A moment hierarchy for spins 5/2 on a heptagonal prism with all its sides capped

All 21 sites have spin s = 5/2. H = Σ J Sᵢ·Sⱼ over 49 bonds:
J = 1 on the path 1–2–…–7, the path 8–9–…–14, 1–7, 1–8, 1–15, 1–21, 2–9, 2–15, 2–16, 3–10, 3–16, 3–17, 4–11, 4–17, 4–18, 5–12, 5–18, 5–19, 6–13, 6–19, 6–20, 7–14, 7–20, 7–21, 8–14, 8–15, 8–21, 9–15, 9–16, 10–16, 10–17, 11–17, 11–18, 12–18, 12–19, 13–19, 13–20, 14–20, 14–21
It has 2.2×10¹⁶ states and 28 site symmetries. Enclose its ground-state energy E₀.

Bounds are rounded outwards (lower ones down, upper ones up). Gaps and percentages come from the printed bounds.

Luttinger–Tisza. As a matrix, J + diag(μ) ⪰ 0 for μ = 2.81 on {1…14} and 1.38 on {15…21}. Then H + ½Σ μSᵢ² is a sum of squares, and E₀ ≥ −½Σ μ s(s+1) = −½(14×2.81×8.75 + 7×1.38×8.75) ≥ −214.38. With s² instead, unentangled states have ⟨H⟩ ≥ −153.13.

Or split H into solvable pieces and their symmetry images, and add up the minima. S(A) sums the spins on the sites A:
  (1/6) S₁·S(2,7,8) ≥ −(1/6)×(5/2)×(15/2 + 1) = −85/24 [14 images]
  (1/3) S(1,2,15)² ≥ (1/3)×(1/2)×(3/2) = 1/4 [14 images]
  (1/6) S(1,8,15)² ≥ (1/6)×(1/2)×(3/2) = 1/8 [14 images]
Pairs in several pieces get their full J: 2/3 + 2×1/6 = 1 on 1–2; 2×1/3 + 2×1/6 = 1 on 1–8; 2/3 + 1/3 = 1 on 1–15 (and pairs equivalent by symmetry). Subtract the squares' s(s+1) terms, 21×(35/4) = 735/4. So E₀ ≥ −14×85/24 + 14×1/4 + 14×1/8 − 735/4 = −2737/12.

Matrix-product states of spin 9/2 keeping 10, 30, 100 and 300 multiplets (140 s) certify E₀ ≤ −162.38, −168.03, −170.71 and −172.22. From below, minimize ⟨H⟩ over moments that obey ⟨O†O⟩ ≥ 0 for O in a growing span of operators, and two commutator conditions that any ground state meets. Quadratics are Sᵢ·Sⱼ, Sᵢ×Sⱼ and the symmetric traceless tensors SᵢᵃSⱼᵇ (also with i = j). Gaps are relative to the best trial energy, −172.22:
  the identity and the 21 spins, which is Luttinger–Tisza with the best μ (14 moments, <0.1 s): E₀ ≥ −213.85, gap 24%
  + quadratics on the 49 bonds (203 moments, 0.3 s): E₀ ≥ −179.65, gap 4.3%
  + quadratics on 112 pairs within distance 2 (629 moments, 1 s): E₀ ≥ −176.99, gap 2.8%
  + quadratics on all 210 pairs (906 moments, 5 s): E₀ ≥ −176.56, gap 2.5%
  + ⟨[H, Sᵢ·Sⱼ×Sₖ]⟩ = 0 (906 moments, 4 s): E₀ ≥ −176.38, gap 2.4%
  + ⟨[O†, [H, O]]⟩ ≥ 0 (906 moments, 16 s): E₀ ≥ −175.91, gap 2.1%
  + Sᵢ(Sⱼ·Sₖ) and Sᵢ·Sⱼ×Sₖ on connected sites (5203 moments, 99 s): E₀ ≥ −174.02, gap 1.0%
So −8.287 ≤ E₀/21 ≤ −8.200. Entanglement gains at least −153.13 + 172.22 = 19.09, and the enclosure's width, 1.8, is 9.4% of that.

The quadratics gain 37.29 in reaching −176.56. That bound falls to −181.74 (14% of the gain lost) without Sᵢ·Sⱼ, falls to −207.12 (82% of the gain lost) without Sᵢ×Sⱼ and falls to −176.64 (under 1% of the gain lost) without the tensors.

Uncertified mean ⟨Sᵢ·Sⱼ⟩ in the last relaxation (trial state in brackets), for 140 of the 210 pairs:
  distance 1: −4.53 (−4.44) on 14 pairs like 1–2, −4.97 (−4.96) on 7 pairs like 1–8, −2.71 (−2.69) on 28 pairs like 1–15
  distance 2: 3.63 (3.59) on 14 pairs like 1–3, 5.40 (5.36) on 14 pairs like 1–9, −1.67 (−1.74) on 28 pairs like 1–16, 5.48 (5.49) on 7 pairs like 15–16
  distance 3: −0.61 (−0.54) on 14 pairs like 1–4
  distance 4: 1.55 (1.54) on 14 pairs like 1–11
The pieces' gap of 32% arises as the trial state's unrounded correlations give (1/6) S₁·S(2,7,8) ≈ −2.3 against −85/24, (1/3) S(1,2,15)² ≈ 2.2 against 0.25 and (1/6) S(1,8,15)² ≈ 0.93 against 0.125.

With ⟨H⟩ at most the trial energy, quadratics and commutators certify that in any ground state ⟨Sᵢ·Sⱼ⟩, averaged over the 28 pairs like 1–15, is in [−3.55, −1.89], out of [−8.75, 6.25]. Likewise S(S+1) ≤ 86.6, so the total spin is at most 17/2.